Contact wells on a network of wires

A network has the vertices A, B, C, wires of lengths AB = 1 and BC = 1, and two infinite leads at A and one infinite lead at B. A continuous ψ on it has the energy ∫ψ′² − Σgᵢψ(i)², with g = (3, −3, 2) at the vertices. Enclose the lowest energy E₀.

Bounds are rounded outwards (lower ones down, upper ones up). Gaps and percentages come from the rounded numbers as printed.

At fixed values v on the wells, the least ∫(ψ′² + κ²ψ²) is κv·Mv. A stretch of length L adds coth κL to M's diagonal at both ends and −1/sinh κL between them, and a half-line adds 1. So E₀ ≥ −κ² exactly when κM − diag g ≥ 0, and as no off-diagonal entry is positive it is enough that κ(Mv)ᵢ ≥ gᵢvᵢ for one positive v. Rational e^κ makes M rational.

κ = ln 12 gives (coth, 1/sinh) = (145/143, 24/143) for L = 1. With v = (1, 1, 1),
  (37/13) ln 12 ≥ 3, as (Mv)₁ = 431/143 − 24/143 = 37/13
  (35/13) ln 12 ≥ −3, as (Mv)₂ = −24/143 + 433/143 − 24/143 = 35/13
  (11/13) ln 12 ≥ 2, as (Mv)₃ = −24/143 + 145/143 = 11/13
so E₀ ≥ −ln²12 > −6.175.

κ = ln 8 gives (coth, 1/sinh) = (65/63, 16/63) for L = 1. With v = (1, 1, 4),
  (25/9) ln 8 ≥ 3, as (Mv)₁ = 191/63 − 16/63 = 25/9
  (113/63) ln 8 ≥ −3, as (Mv)₂ = −16/63 + 193/63 − 64/63 = 113/63
  (244/63) ln 8 ≥ 8, as (Mv)₃ = −16/63 + 260/63 = 244/63
so E₀ ≥ −ln²8 > −4.325.

κ = ln 7 gives (coth, 1/sinh) = (25/24, 7/24) for L = 1. Then v = (0, 1, 11) has Mv = (−7/24, −1/8, 67/6), and κv·Mv = (−1/8 + 737/6) ln 7 < −3 + 242 = Σgv². So E₀ ≤ −ln²7 < −3.786.

So −4.325 ≤ E₀ ≤ −3.786, a gap of 14% of |E₀|. Numerically (uncertified) E₀ ≈ −3.8255. On the same scale the lower bounds −6.175 and −4.325 miss it by 61% and 13%, and the upper by 1.0%.